Overlapping pair projectors on a tree of eight sites

Each site has d states, and Pᵢⱼ projects two sites on the pair state (i,j) = Σₖ|kk⟩/√d. Enclose the lowest eigenvalue E₀ of
  (a) H = −P₁₂ − P₂₃ − P₃₄ − P₃₅ − 4P₅₆ − P₆₇ − 4P₇₈, with d = 5
  (b) H = −P₁₂ − 2P₂₃ − 2P₃₄ − 2P₃₅ − 2P₅₆ − P₆₇ − 2P₇₈, with d = 3
  (c) H = −3P₁₂ − 2P₂₃ − P₃₄ − 2P₃₅ − 2P₅₆ − P₆₇ − 3P₇₈, with d = 4
  (d) H = −P₁₂ − P₂₃ − 2P₃₄ − 2P₃₅ − 2P₅₆ − 2P₆₇ − P₇₈, with d = 3

Bounds, including intermediate ones, are rounded outwards (lower ones down, upper ones up). Percentages come from the rounded numbers as printed.

(a) Giving each term its own lowest eigenvalue, E₀ ≥ −13. Two projectors that share a site obey PP′P = P/d², so their ranges overlap by 1/d. Divide each bond's coupling into weights w for its two ends. Around one site, Σ wP is then at most the top eigenvalue of the Gram matrix with diagonal w and other entries √(ww′)/d. That matrix is diagonal plus rank one, so a number λ, no less than any w, is at least that eigenvalue if Σ w/(dλ − (d − 1)w) ≤ 1. Split −H into the left sides of
  P₁₂ + (1/2)P₂₃ ≤ 1.04, as 1/1.2 + 0.5/3.2 ≤ 0.9896
  (1/2)P₂₃ + P₃₄ ≤ 1.04, as 0.5/3.2 + 1/1.2 ≤ 0.9896
  P₃₅ + 4P₅₆ ≤ 4.06, as 1/16.3 + 4/4.3 ≤ 0.9916
  P₆₇ + 4P₇₈ ≤ 4.06, as 1/16.3 + 4/4.3 ≤ 0.9916
So E₀ ≥ −51/5 = −10.2.

For an upper bound, take 4a + b with a = (1,2)(3,4)(5,6)(7,8), b = (1,4)(2,3)(5,6)(7,8). Two such products, drawn together, form loops, and overlap by d^(loops − pairs). Pᵢⱼ multiplies that by 1 if i and j are an odd number of steps apart on a loop, by 1/d if an even number, and by 1/d² if on different loops. So
  ⟨a|H|a⟩ = −(10 + 3/25) = −253/25
  ⟨a|b⟩ = 1/5, ⟨a|H|b⟩ = −(1/5)(11 + 2/25) = −277/125
  ⟨b|H|b⟩ = −(9 + 4/25) = −229/25
and ⟨H⟩ = [16·(−253/25) + 8·(−277/125) − 229/25]/[16 + 8·(1/5) + 1] = −7867/775 ≤ −10.1509.

Hence −10.2 ≤ E₀ ≤ −10.1509, a gap of 0.51% of the trial energy's depth below the spectrum's mean (at −13/25).

(b) Term by term, E₀ ≥ −12. Split −H into the left sides of
  P₁₂ + (1/2)P₂₃ ≤ 1.1, as 1/1.3 + 0.5/2.3 ≤ 0.9867
  (3/2)P₂₃ + 2P₃₄ + P₃₅ ≤ 2.62, as 1.5/4.86 + 2/3.86 + 1/5.86 ≤ 0.9975
  P₃₅ + 2P₅₆ ≤ 2.19, as 1/4.57 + 2/2.57 ≤ 0.9971
  P₆₇ + 2P₇₈ ≤ 2.19, as 1/4.57 + 2/2.57 ≤ 0.9971
So E₀ ≥ −81/10 = −8.1.

For an upper bound, take 4a + 2b + c with a = (1,2)(3,4)(5,6)(7,8), b = (1,4)(2,3)(5,6)(7,8), c = (1,2)(3,5)(4,6)(7,8). So
  ⟨a|H|a⟩ = −(7 + 5/9) = −68/9
  ⟨a|b⟩ = 1/3, ⟨a|H|b⟩ = −(1/3)(9 + 3/9) = −28/9
  ⟨a|c⟩ = 1/3, ⟨a|H|c⟩ = −(1/3)(9 + 3/9) = −28/9
  ⟨b|H|b⟩ = −(6 + 6/9) = −20/3
  ⟨b|c⟩ = 1/9, ⟨b|H|c⟩ = −(1/9)(11 + 1/9) = −100/81
  ⟨c|H|c⟩ = −(5 + 7/9) = −52/9
and ⟨H⟩ = [16·(−68/9) + 16·(−28/9) + 8·(−28/9) + 4·(−20/3) + 4·(−100/81) − 52/9]/[16 + 16·(1/3) + 8·(1/3) + 4 + 4·(1/9) + 1] = −356/45 ≤ −7.9111.

Hence −8.1 ≤ E₀ ≤ −7.9111, a gap of 2.9% of the trial energy's depth below the spectrum's mean (at −4/3). Numerically (uncertified) E₀ ≈ −7.9627, so the lower bound has 73% of the slack.

(c) Term by term, E₀ ≥ −14. Split −H into the left sides of
  3P₁₂ + (3/2)P₂₃ ≤ 3.17, as 3/3.68 + 1.5/8.18 ≤ 0.9986
  (1/2)P₂₃ + P₃₄ + (1/2)P₃₅ ≤ 1.13, as 0.5/3.02 + 1/1.52 + 0.5/3.02 ≤ 0.9891
  (3/2)P₃₅ + 2P₅₆ ≤ 2.25, as 1.5/4.5 + 2/3 = 1
  P₆₇ + 3P₇₈ ≤ 3.09, as 1/9.36 + 3/3.36 ≤ 0.9997
So E₀ ≥ −9.64.

For an upper bound, take 3a + b with a = (1,2)(3,4)(5,6)(7,8), b = (1,2)(3,5)(4,6)(7,8). So
  ⟨a|H|a⟩ = −(9 + 5/16) = −149/16
  ⟨a|b⟩ = 1/4, ⟨a|H|b⟩ = −(1/4)(11 + 3/16) = −179/64
  ⟨b|H|b⟩ = −(8 + 6/16) = −67/8
and ⟨H⟩ = [9·(−149/16) + 6·(−179/64) − 67/8]/[9 + 6·(1/4) + 1] = −3487/368 ≤ −9.4755.

Hence −9.64 ≤ E₀ ≤ −9.4755, a gap of 1.9% of the trial energy's depth below the spectrum's mean (at −7/8).

(d) Term by term, E₀ ≥ −11. Split −H into the left sides of
  P₁₂ + (1/2)P₂₃ ≤ 1.1, as 1/1.3 + 0.5/2.3 ≤ 0.9867
  (1/2)P₂₃ + 2P₃₄ + (3/2)P₃₅ ≤ 2.48, as 0.5/6.44 + 2/3.44 + 1.5/4.44 ≤ 0.9969
  (1/2)P₃₅ + (1/2)P₅₆ ≤ 2/3, as 0.5/1 + 0.5/1 = 1
  (3/2)P₅₆ + P₆₇ ≤ 1.73, as 1.5/2.19 + 1/3.19 ≤ 0.9985
  P₆₇ + P₇₈ ≤ 4/3, as 1/2 + 1/2 = 1
So E₀ ≥ −7.31.

For an upper bound, take 4a + 2b + c with a = (1,2)(3,4)(5,6)(7,8), b = (1,2)(3,4)(5,8)(6,7), c = (1,2)(3,5)(4,6)(7,8). So
  ⟨a|H|a⟩ = −(6 + 5/9) = −59/9
  ⟨a|b⟩ = 1/3, ⟨a|H|b⟩ = −(1/3)(8 + 3/9) = −25/9
  ⟨a|c⟩ = 1/3, ⟨a|H|c⟩ = −(1/3)(8 + 3/9) = −25/9
  ⟨b|H|b⟩ = −(5 + 6/9) = −17/3
  ⟨b|c⟩ = 1/9, ⟨b|H|c⟩ = −(1/9)(10 + 1/9) = −91/81
  ⟨c|H|c⟩ = −(4 + 7/9) = −43/9
and ⟨H⟩ = [16·(−59/9) + 16·(−25/9) + 8·(−25/9) + 4·(−17/3) + 4·(−91/81) − 43/9]/[16 + 16·(1/3) + 8·(1/3) + 4 + 4·(1/9) + 1] = −311/45 ≤ −6.9111.

Hence −7.31 ≤ E₀ ≤ −6.9111, a gap of 7.0% of the trial energy's depth below the spectrum's mean (at −11/9). Numerically E₀ ≈ −7.0216, so the lower bound has 72% of the slack.